Lowest level of a dodecomino with free and hard walls

· A B C ·
D E F G H
I J K L ·

In the union of these 12 unit squares, a particle has the energy ∫|∇ψ|² + ∮αψ², so that ∂ψ/∂n + αψ = 0 on the boundary. Here α = ∞ (hard, ψ = 0) along the bottom of IJKL and the right of L; and α = 0 (free, or Neumann) on every other wall. Bound the lowest eigenvalue λ, in the continuum. How does λ respond to a change of one wall?

Bounds are rounded outwards (lower ones down, upper ones up). Gaps come from the printed bounds.

Along a straight run of squares, the energy per unit probability is at least the lowest level of an interval with the same length and end coefficients.

direction | runs | length | α at the ends | level ≥
along x | ABC | 3 | 0, 0 | 0
along x | DEFGH | 5 | 0, 0 | 0
along x | IJKL | 4 | 0, ∞ | 0.154
along y | AEJ, BFK, CGL | 3 | 0, ∞ | 0.274
along y | DI | 2 | 0, ∞ | 0.616
along y | H | 1 | 0, 0 | 0

No square's two runs are cheaper than H's, so slicing gives only λ ≥ 0.

From above, try a piecewise bilinear ψ with these corner values:

 · 19 18 17 16  ·
12 15 16 14 11  6
 9  9  9  7  0  8
 0  0  0  0  0  ·

Summed over A to L, ∫|∇ψ|² = (58 + 52 + 124 + 144 + 256 + 318 + 652 + 304 + 486 + 486 + 394 + 196)/6 = 1735/3 and ∫ψ² = (10432 + 9532 + 7630 + 4626 + 5530 + 4920 + 2626 + 1516 + 972 + 972 + 772 + 196)/36 = 12431/9. So λ ≤ 5205/12431 ≤ 0.4188.

Hersch's method gives each shared edge its own number p, and adds p∫ψ² over that edge to the energy on one side and −p∫ψ² on the other, which changes nothing in total. Each square then separates into intervals with these Robin coefficients at their ends (α at walls), and λ is at least the lowest square's level. The table gives each interval's two coefficients and its ground state, with rounded constants and coordinates measured within the square, and adds up the exact levels, each rounded down.

square | x ends: ground state | y ends: ground state | level ≥
A | (0, −0.07): cosh(0.268x) | (0.42, 0): cos(0.606(1−y)) | −0.072 + 0.367 = 0.295
B | (0.07, −0.07): exp(0.07x) | (0.34, 0): cos(0.552(1−y)) | −0.005 + 0.304 = 0.299
C | (0.07, 0): cos(0.262(1−x)) | (0.25, 0): cos(0.480(1−y)) | 0.068 + 0.230 = 0.298
D | (0, −0.32): cosh(0.598x) | (0.85, 0): cos(0.810(1−y)) | −0.358 + 0.655 = 0.297
E | (0.32, −0.07): cos(0.458x − 0.61) | (0.9, −0.42): sin(0.296y + 0.32) | 0.209 + 0.087 = 0.296
F | (0.07, 0.01): cos(0.280x − 0.24) | (0.9, −0.34): sin(0.462y + 0.47) | 0.078 + 0.213 = 0.291
G | (−0.01, −0.33): cosh(0.615x − 0.016) | (1.68, −0.25): sin(0.821y + 0.45) | −0.379 + 0.673 = 0.294
H | (0.33, 0): cos(0.545(1−x)) | (0, 0): 1 | 0.296
I | (0, −0.13): cosh(0.369x) | (∞, −0.85): sin(0.661y) | −0.136 + 0.436 = 0.300
J | (0.13, −0.11): sin(0.0752x + 0.52) | (∞, −0.9): sin(0.542y) | 0.005 + 0.294 = 0.299
K | (0.11, −0.1): sinh(0.0316x + 0.30) | (∞, −0.9): sin(0.542y) | −0.001 + 0.294 = 0.293
L | (0.1, ∞): sin(1.63(1−x)) | (∞, −1.68): sinh(1.53y) | 2.663 − 2.339 = 0.324

Hence λ ≥ 0.291, set by F. Subdividing tightens this. Each row below uses the optimal p on its grid for the lower bound, and Rayleigh–Ritz with piecewise biquadratic functions for the upper one. Graded parts grow as 1:3:5:… from both ends.

parts per side | numbers p | functions | lower | upper | gap/upper | time
1 | 16 | 54 | 0.297 | 0.379 | 22% | 9 ms
2 equal | 80 | 204 | 0.315 | 0.369 | 15% | 20 ms
4 graded | 352 | 792 | 0.334 | 0.359 | 7.0% | 50 ms
8 graded | 1472 | 3120 | 0.344 | 0.355 | 3.1% | 0.2 s
16 graded | 6016 | 12384 | 0.3487 | 0.3530 | 1.2% | 1.0 s

With a single wall changed, the same two methods give these enclosures of λ, for seven of the ten walls.

wall | α | lower | upper
bottom of IJKL | ∞ → 0 | 0.1038 | 0.1063
right of L | ∞ → 0 | 0.2707 | 0.2709
right of H | 0 → ∞ | 0.4030 | 0.4049
top of H | 0 → ∞ | 0.4488 | 0.4553
left of A | 0 → ∞ | 0.538 | 0.555
top of D | 0 → ∞ | 0.447 | 0.464
right of C | 0 → ∞ | 0.5401 | 0.5435